Contact wells on a ring

(a) A particle on a ring of length 7 has H = −d²/dx² − Σgᵢδ(x − xᵢ) (ħ²/2m = 1), with g = (1/2, −1/2, −3/2, 1, −2) at the points 0, 1, 2, 4, 6. Enclose the lowest energy E₀.
(b) As in (a), with g = (3, −1/2, −3/2, 1, −2).

Bounds are rounded outwards (lower ones down, upper ones up). Gaps and percentages come from the rounded numbers as printed.

(a) At fixed values v on the wells, the least ∫(ψ′² + κ²ψ²) is κv·Mv. A stretch of length L adds coth κL to M's diagonal at both ends and −1/sinh κL between them. So E₀ ≥ −κ² exactly when κM − diag g ≥ 0, and as no off-diagonal entry is positive it is enough that κ(Mv)ᵢ ≥ gᵢvᵢ for one positive v. Rational e^κ makes M rational.

κ = ln(5/2) gives (coth, 1/sinh) = (29/21, 20/21) for L = 1 and (641/609, 200/609) for L = 2. With v = (1, 1, 1, 1, 1),
  (6/7) ln(5/2) ≥ 1/2, as (Mv)₁ = 58/21 − 20/21 − 20/21 = 6/7
  (6/7) ln(5/2) ≥ −1/2, as (Mv)₂ = −20/21 + 58/21 − 20/21 = 6/7
  (234/203) ln(5/2) ≥ −3/2, as (Mv)₃ = −20/21 + 494/203 − 200/609 = 234/203
  (42/29) ln(5/2) ≥ 1, as (Mv)₄ = −200/609 + 1282/609 − 200/609 = 42/29
  (234/203) ln(5/2) ≥ −2, as (Mv)₅ = −20/21 − 200/609 + 494/203 = 234/203
so E₀ ≥ −ln²(5/2) > −0.840.

κ = ln(3/2) gives (coth, 1/sinh) = (13/5, 12/5) for L = 1 and (97/65, 72/65) for L = 2. With v = (5, 4, 5, 21, 4),
  (34/5) ln(3/2) ≥ 5/2, as (Mv)₁ = 26 − 48/5 − 48/5 = 34/5
  −(16/5) ln(3/2) ≥ −2, as (Mv)₂ = −12 + 104/5 − 12 = −16/5
  −(62/5) ln(3/2) ≥ −15/2, as (Mv)₃ = −48/5 + 266/13 − 1512/65 = −62/5
  (3426/65) ln(3/2) ≥ 21, as (Mv)₄ = −72/13 + 4074/65 − 288/65 = 3426/65
  −(1228/65) ln(3/2) ≥ −8, as (Mv)₅ = −12 − 1512/65 + 1064/65 = −1228/65
so E₀ ≥ −ln²(3/2) > −0.165.

κ = ln(7/5) gives (coth, 1/sinh) = (37/12, 35/12) for L = 1 and (1513/888, 1225/888) for L = 2. Then v = (1, 1, 1, 4, 1) has Mv = (1/3, 1/3, −3239/888, 1609/148, −3239/888), and κv·Mv = (1/3 + 1/3 − 3239/888 + 1609/37 − 3239/888) ln(7/5) < 1/2 − 1/2 − 3/2 + 16 − 2 = Σgv². So E₀ ≤ −ln²(7/5) < −0.113.

So −0.165 ≤ E₀ ≤ −0.113, a gap of 39% of |E₀|. Numerically (uncertified) E₀ ≈ −0.1332. On the same scale the lower bounds −0.840 and −0.165 miss it by 531% and 24%, and the upper by 15%.

(b) κ = ln 8 gives (coth, 1/sinh) = (65/63, 16/63) for L = 1 and (4097/4095, 128/4095) for L = 2. With v = (1, 1, 1, 1, 1),
  (14/9) ln 8 ≥ 3, as (Mv)₁ = 130/63 − 16/63 − 16/63 = 14/9
  (14/9) ln 8 ≥ −1/2, as (Mv)₂ = −16/63 + 130/63 − 16/63 = 14/9
  (1022/585) ln 8 ≥ −3/2, as (Mv)₃ = −16/63 + 2774/1365 − 128/4095 = 1022/585
  (126/65) ln 8 ≥ 1, as (Mv)₄ = −128/4095 + 8194/4095 − 128/4095 = 126/65
  (1022/585) ln 8 ≥ −2, as (Mv)₅ = −16/63 − 128/4095 + 2774/1365 = 1022/585
so E₀ ≥ −ln²8 > −4.33.

κ = ln(9/2) gives (coth, 1/sinh) = (85/77, 36/77) for L = 1 and (6577/6545, 648/6545) for L = 2. With v = (7, 2, 1, 1, 1),
  (1082/77) ln(9/2) ≥ 21, as (Mv)₁ = 170/11 − 72/77 − 36/77 = 1082/77
  (52/77) ln(9/2) ≥ −1, as (Mv)₂ = −36/11 + 340/77 − 36/77 = 52/77
  (7034/6545) ln(9/2) ≥ −3/2, as (Mv)₃ = −72/77 + 13802/6545 − 648/6545 = 7034/6545
  (154/85) ln(9/2) ≥ 1, as (Mv)₄ = −648/6545 + 13154/6545 − 648/6545 = 154/85
  −(8266/6545) ln(9/2) ≥ −2, as (Mv)₅ = −36/11 − 648/6545 + 13802/6545 = −8266/6545
so E₀ ≥ −ln²(9/2) > −2.27.

κ = ln 4 gives (coth, 1/sinh) = (17/15, 8/15) for L = 1 and (257/255, 32/255) for L = 2. Then v = (4, 1, 0, 0, 1) has Mv = (8, 2/15, −8/15, −32/255, 2/255), and κv·Mv = (32 + 2/15 + 2/255) ln 4 < 48 − 1/2 − 2 = Σgv². So E₀ ≤ −ln²4 < −1.92.

So −2.27 ≤ E₀ ≤ −1.92, a gap of 17% of |E₀|. Numerically (uncertified) E₀ ≈ −2.115. On the same scale the lower bounds −4.33 and −2.27 miss it by 105% and 7.3%, and the upper by 9.2%.